Charge transfer with three strictly correlated electrons on 7 sites of a square lattice

A finite lattice model has three electrons, at most one per site. The sites are A (0,0), B (1,0), C (2,0), D (0,1), E (1,1), F (0,2), G (1,2):

  A B C
  D E
  F G

The screened pair energy 100 exp(−r/2)/r is rounded to w = 61, 35, 18, 15, 9 at squared distances r² = 1, 2, 4, 5, 8. For 0 ≤ x ≤ 0.95 the mean occupations are ρ = A x, B 0.3, C 0.3, D 0.4, E 0.45, F 0.6, G 0.95 − x. A plan is a mixture of configurations (lists of occupied sites) with these means, and V(x) is the least mean repulsion of any plan.

The pair energies are
   B  C  D  E  F  G
A 61 18 61 35 18 15
B    61 35 61 15 18
C       15 35  9 15
D          61 61 35
E             35 61
F                61

Lower bounds. For a potential u on the sites, let c be the least of repulsion minus summed u over the 35 configurations. Averaging over a plan gives V(x) ≥ c + Σ u_i ρ_i(x), a line of slope u_A − u_G. Each u below is optimal at the stated x, and a configuration that attains c is in brackets.
1. At x = 0, u = (9, 23, 0, 49, 86, 55, 78) has c = 88 − 150 = −62 (AEF) and Σuρ = 172.3 − 69x, so V ≥ 110.3 − 69x.
2. At x = 0.95, u = (69, 75, 12, 86, 69, 23, 0) has c = 157 − 230 = −73 (ABD) and Σuρ = 105.35 + 69x, so V ≥ 32.35 + 69x.
3. Lines 1 and 2 cross at x ≈ 0.56, where u = (12, 26, 3, 44, 46, 12, 0) has c = 45 − 27 = 18 (ACF) and Σuρ = 54.2 + 12x, so V ≥ 72.2 + 12x.
4. Lines 1 and 3 cross at x ≈ 0.47, where u = (9, 23, 0, 26, 43, 32, 35) has c = 45 − 41 = 4 (ACF) and Σuρ = 89.1 − 26x, so V ≥ 93.1 − 26x.
5. Lines 2 and 3 cross at x ≈ 0.70, where u = (49, 66, 23, 72, 66, 23, 0) has c = 94 − 144 = −50 (ACD) and Σuρ = 99 + 49x, so V ≥ 49 + 49x.
6. Lines 3 and 5 cross at x ≈ 0.63, where u = (29, 26, 3, 69, 46, 20, 0) has c = 94 − 101 = −7 (ACD) and Σuρ = 69 + 29x, so V ≥ 62 + 29x.
7. Lines 2 and 5 cross at x ≈ 0.83, where u = (55, 72, 23, 72, 66, 23, 0) has c = 94 − 150 = −56 (ABF) and Σuρ = 100.8 + 55x, so V ≥ 44.8 + 55x.
8. Lines 2 and 7 cross at x ≈ 0.89, where u = (58, 75, 23, 75, 69, 23, 0) has c = 94 − 156 = −62 (ABF) and Σuρ = 104.25 + 58x, so V ≥ 42.25 + 58x.

Upper bounds. At both ends, and wherever the highest line changes, a plan attains it:
x = 0: 0.4 EFG + 0.25 CDG + 0.15 BDG + 0.15 BFG + 0.05 CEF costs 0.4·157 + 0.25·65 + 0.15·88 + 0.15·94 + 0.05·79 = 110.3.
Lines 1 and 4, x = 17.2/43 = 0.4: 0.4 AEF + 0.25 CDG + 0.15 BDG + 0.15 BFG + 0.05 CEF costs 0.4·88 + 0.25·65 + 0.15·88 + 0.15·94 + 0.05·79 = 82.7.
Lines 4 and 3, x = 20.9/38 = 0.55: 0.4 AEF + 0.3 BDG + 0.15 ACF + 0.1 CDG + 0.05 CEF costs 0.4·88 + 0.3·88 + 0.15·45 + 0.1·65 + 0.05·79 = 78.8.
Lines 3 and 6, x = 10.2/17 = 0.6: 0.4 AEF + 0.3 BDG + 0.2 ACF + 0.05 CDE + 0.05 CDG costs 0.4·88 + 0.3·88 + 0.2·45 + 0.05·111 + 0.05·65 = 79.4.
Lines 6 and 5, x = 13/20 = 0.65: 0.4 AEF + 0.3 BDG + 0.2 ACF + 0.05 ACD + 0.05 CDE costs 0.4·88 + 0.3·88 + 0.2·45 + 0.05·94 + 0.05·111 = 80.85.
Lines 5 and 7, x = 4.2/6 = 0.7: 0.45 AEF + 0.25 BDG + 0.15 ACF + 0.1 ACD + 0.05 BCD costs 0.45·88 + 0.25·88 + 0.15·45 + 0.1·94 + 0.05·111 = 83.3.
Lines 7 and 8, x = 2.55/3 = 0.85: 0.45 AEF + 0.25 ACD + 0.15 ABF + 0.1 BDG + 0.05 BCD costs 0.45·88 + 0.25·94 + 0.15·94 + 0.1·88 + 0.05·111 = 91.55.
Lines 8 and 2, x = 9.9/11 = 0.9: 0.4 AEF + 0.3 ACD + 0.2 ABF + 0.05 BDE + 0.05 BDG costs 0.4·88 + 0.3·94 + 0.2·94 + 0.05·157 + 0.05·88 = 94.45.
x = 0.95: 0.4 AEF + 0.3 ACD + 0.2 ABF + 0.05 ABD + 0.05 BDE costs 0.4·88 + 0.3·94 + 0.2·94 + 0.05·157 + 0.05·157 = 97.9.
Mixing neighbouring plans attains it in between, so V is exact throughout. Its greatest sag below its end-to-end chord is 24.32, and relative to that the largest gap was 31% with 2 lines, 12% with 3, 11% with 4, 3.3% with 5 or 6 and 0.48% with 7.

At a kink two potentials are optimal, so their difference stops a combination of counts n from fluctuating:
x | slope | in every optimal plan
0.4 | −69 → −26 | 43n(EG) + 23n(DF) = 66
0.55 | −26 → 12 | 15n(D) − 23n(F) − 38n(G) = −23, and also n(FG) = 1
0.6 | 12 → 29 | 25n(D) + 17n(A) + 8n(F) = 25, and also n(AD) = 1
0.65 | 29 → 49 | 20n(B) − 17n(DF) − 20n(G) = −17
0.7 | 49 → 55 | n(AB) = 1
0.85 | 55 → 58 | n(CFG) = 1
0.9 | 58 → 69 | n(AD) − n(C) = 1
For any bias b between −69 and −26, V(x) − bx is least at x = 0.4.